Beyond T2 with three-electron density matrices: hydrogen peroxide (HOOH) with O1–O2 at 2.1 Å, (6e, 6o)

The model geometry is C2, with these bond lengths in Å: O1–O2 1.42; O1–H1, O2–H2 0.97. Angle: H1–O1–O2 101°. Dihedral: H1–O1–O2–H2 −117°. From there O1–O2 is set to 2.1 Å, the pieces moving rigidly. H is the Coulomb Hamiltonian of 6 electrons in the 6 natural orbitals of a ¹A CASSCF/cc-pVDZ solution, with 6 inner orbitals (3 a, 3 b) kept full. This finite model is defined by its integrals in double precision, and its lower bounds say nothing about the continuum.

Orbitals (C2 labels; main atomic weights):
1 (b): σ(O–H); O 2p 65%, H 1s 30%
2 (a): σ(O–H); O 2p 66%, H 1s 29%
3 (a): σ(O1–O2); O 2p 100%
4 (b): σ*(O1–O2); O 2p 99%
5 (b): σ*(O–H); H 1s 63%, O 2p 24%
6 (a): σ*(O–H); H 1s 59%, O 2p 22%

The determinant Φ with occupations |222000⟩ lies at −150.6440 hartree. E is H's lowest singlet eigenvalue, in millihartree (mEh) from there, and −E will be called the correlation energy. How much of the gap that the two-electron conditions leave do the four three-electron conditions close, and which of them matter?

Energy bounds are rounded outwards (lower ones down, upper ones up). The gaps and percentages that follow come from the printed numbers.

⟨H⟩ is linear in the one- and two-electron density matrices (the moments), so its minimum under conditions that every state obeys is a lower bound, here certified in interval arithmetic. The minimizing moments are called the optimum. With annihilators a, occupations n = a†a and their total N, ⟨B†B⟩ ≥ 0 for any linear combination B of monomials aa (D), a†a† (Q) or a†a (G). For aaa (T1) or a†aa (T2), the three-electron terms cancel in ⟨B†B + BB†⟩ ≥ 0. The moments are spin-invariant, and obey the sum rules ⟨X(N − 6)⟩ = ⟨XS_z⟩ = 0 for X = 1 or a†a.

Full CI (92 ¹A functions) gives a state Ψ with the leading weights |222000⟩ 0.755, |220200⟩ 0.218, |112011⟩ 0.0079, |110211⟩ 0.0026, |211110⟩ 0.0024, |121101⟩ 0.0023. Ψ proves E ≤ −202.0790 and is numerically exact, so a lower bound's gap to that is its own slack. With two-electron moments alone:
conditions | E ≥ | gap | gap over −E | seconds
DQG | −207.52 | 5.441 | 2.7% | 0.08
DQG+T1 | −203.293 | 1.214 | 0.60% | 0.1
DQG+T1+T2 | −202.1850 | 0.1060 | 0.052% | 0.6

T1 and T2 each ask only that a sum of two squares be positive. With three-electron moments as further unknowns, each square can be held positive alone: ⟨B†B⟩ ≥ 0 for B of type aaa (D3) and a†a†a† (Q3), which add up to T1, and a†aa (E3) and a†a†a (F3), which add up to T2. The sum rules, now also with X = a†a†aa, tie the 20 electron triples to the 15 pairs. The unknowns grow from 201 to 1,571, and the new conditions are matrices of these sizes, by spatial symmetry.
operators | a | b
D3, Q3, spin 1/2 | 35 | 35
D3, Q3, spin 3/2 | 10 | 10
E3, F3, spin 1/2 | 108 | 108
E3, F3, spin 3/2 | 45 | 45

Each line below adds some of them to DQG+T1+T2. An eigenvalue is the least value of a condition's mean square over B with coefficients of norm 1, and the last column has those below −10⁻⁵ of the conditions left out, at the optimum found. That optimum is uncertified. Its three-electron moments do not enter ⟨H⟩ and need not be unique, so one violated inequality can sometimes be mended at no cost, even where the whole condition cannot.
added | E ≥ | gap over −E | share of the DQG+T1+T2 gap closed | seconds | eigenvalues
D3 and Q3 | −202.1849 | 0.052% | 0.1% | 3.6 | E3 −0.0016, F3 −0.0017
E3 | −202.0917 | 0.0063% | 88% | 4.8 | Q3 −0.00024, F3 −0.00027
F3 | −202.0858 | 0.0034% | 94% | 4.9 | D3 −0.00047, E3 −0.00047
E3 and F3 | −202.0829 | 0.0019% | 96% | 5.7 | –
all four | −202.0820 | 0.0015% | 97% | 6.2 | –

With D3 and Q3, the optimum violates F3, for example on orbitals 1, 2 [σ(O–H)], 3 [σ(O1–O2)] and 5, 6 [σ*(O–H)]. Take B₁ = a†₃↑a†₆↑a₁↓, B₂ = a†₃↑a†₅↑a₂↓, B₃ = a†₂↑a†₃↑a₅↓ and B₄ = a†₁↑a†₃↑a₆↓.
rounded mean of | Ψ | optimum
B₁†B₁ = n₁↓(1−n₃↑)(1−n₆↑) = n₁↓ − n₁↓n₃↑ − n₁↓n₆↑ + n₁↓n₃↑n₆↑ | 0.22110 | 0.22130
B₂†B₂ = n₂↓(1−n₃↑)(1−n₅↑) | 0.22100 | 0.22119
B₃†B₃ = (1−n₂↑)(1−n₃↑)n₅↓ | 0.00141 | 0.00129
B₄†B₄ = (1−n₁↑)(1−n₃↑)n₆↓ | 0.00136 | 0.00123
B₁†B₂ = −(1−n₃↑)a†₁↓a†₅↑a₆↑a₂↓ | −0.00176 | −0.00179
B₁†B₃ = (1−n₃↑)a†₁↓a†₂↑a₆↑a₅↓ | 0.01187 | 0.01186
B₁†B₄ = (1−n₃↑)a†₁↑a†₁↓a₆↓a₆↑ | −0.01253 | −0.01194
B₂†B₃ = (1−n₃↑)a†₂↑a†₂↓a₅↓a₅↑ | −0.01294 | −0.01234
B₂†B₄ = (1−n₃↑)a†₁↑a†₂↓a₆↓a₅↑ | 0.01187 | 0.01184
B₃†B₄ = −(1−n₃↑)a†₁↑a†₅↓a₆↓a₂↑ | −0.00134 | −0.00106
For B = B₁ − B₂ − 8B₃ + 8B₄, the last column gives ⟨B†B⟩ = 0.22130 + 0.22119 + 64×0.00129 + 64×0.00123 + 2×0.00179 − 16×0.01186 − 16×0.01194 − 16×0.01234 − 16×0.01184 + 128×0.00106 = −0.02465, against 0.00706 in Ψ. T2 lets this pass, because the optimum's ⟨BB†⟩ is about 95, which makes up for it. Imposing this 4×4 block alone gains next to nothing.

With E3, the optimum violates F3, for example on orbitals 1, 2 [σ(O–H)], 4 [σ*(O1–O2)] and 5, 6 [σ*(O–H)]. Take B₁ = a†₅↓a†₆↑a₄↓, B₂ = a†₅↑a†₆↓a₄↓ and B₃ = a†₁↑a†₂↓a₄↓.
rounded mean of | Ψ | optimum
B₁†B₁ = n₄↓(1−n₅↓)(1−n₆↑) = n₄↓ − n₄↓n₅↓ − n₄↓n₆↑ + n₄↓n₅↓n₆↑ | 0.221166 | 0.221145
B₂†B₂ = n₄↓(1−n₅↑)(1−n₆↓) | 0.221131 | 0.221109
B₃†B₃ = (1−n₁↑)(1−n₂↓)n₄↓ | 0.001365 | 0.001317
B₁†B₂ = n₄↓a†₅↑a†₆↓a₆↑a₅↓ | −0.001316 | −0.001315
B₁†B₃ = n₄↓a†₁↑a†₂↓a₆↑a₅↓ | −0.012518 | −0.012575
B₂†B₃ = n₄↓a†₁↑a†₂↓a₆↓a₅↑ | 0.011872 | 0.011798
For B = B₁ − B₂ + 18B₃, the last column gives ⟨B†B⟩ = 0.221145 + 0.221109 + 324×0.001317 + 2×0.001315 − 36×0.012575 − 36×0.011798 = −0.005836, against 0.009149 in Ψ. T2 lets this pass, because the optimum's ⟨BB†⟩ is about 244, which makes up for it. Imposing this 3×3 block alone gains next to nothing.

With F3, the optimum violates E3, for example on orbitals 1, 2 [σ(O–H)], 4 [σ*(O1–O2)] and 5, 6 [σ*(O–H)]. Take B₁ = a†₄↓a₂↑a₁↓, B₂ = a†₄↓a₂↓a₁↑ and B₃ = a†₄↓a₆↑a₅↓.
rounded mean of | Ψ | optimum
B₁†B₁ = n₁↓n₂↑(1−n₄↓) = n₁↓n₂↑ − n₁↓n₂↑n₄↓ | 0.76041 | 0.76041
B₂†B₂ = n₁↑n₂↓(1−n₄↓) | 0.76038 | 0.76037
B₃†B₃ = (1−n₄↓)n₅↓n₆↑ | 0.00404 | 0.00392
B₁†B₂ = (1−n₄↓)a†₁↓a†₂↑a₂↓a₁↑ | −0.00395 | −0.00395
B₁†B₃ = (1−n₄↓)a†₁↓a†₂↑a₆↑a₅↓ | 0.03998 | 0.03998
B₂†B₃ = (1−n₄↓)a†₁↑a†₂↓a₆↑a₅↓ | −0.03814 | −0.03806
For B = B₁ − B₂ − 19B₃, the last column gives ⟨B†B⟩ = 0.76041 + 0.76037 + 361×0.00392 + 2×0.00395 − 38×0.03998 − 38×0.03806 = −0.02172, against 0.01857 in Ψ. T2 lets this pass, because the optimum's ⟨BB†⟩ is about 79, which makes up for it. Imposing this 3×3 block alone gains next to nothing.

The optima can be compared with Ψ. In this selection, n with no arrow counts both spins, and S is an orbital's spin.
rounded mean of | Ψ | all four | DQG+T1+T2 | DQG
n₁ | 1.976 | 1.976 | 1.976 | 1.974
n₂ | 1.976 | 1.976 | 1.975 | 1.973
n₃ | 1.547 | 1.547 | 1.548 | 1.554
n₄ | 0.453 | 0.453 | 0.452 | 0.447
n₅ | 0.024 | 0.024 | 0.024 | 0.027
n₆ | 0.024 | 0.024 | 0.024 | 0.026
a†₄↑a†₄↓a₃↓a₃↑ | −0.415 | −0.415 | −0.415 | −0.415
a†₆↑a†₆↓a₂↓a₂↑ | −0.052 | −0.052 | −0.052 | −0.053
a†₅↑a†₅↓a₁↓a₁↑ | −0.051 | −0.051 | −0.051 | −0.053
S₁·S₂ | −0.008 | −0.008 | −0.008 | −0.008

So −202.0820 ≤ E ≤ −202.0790. The three-electron conditions divide the gap by about 0.1060/0.0030 = 35, for 10 times the run time.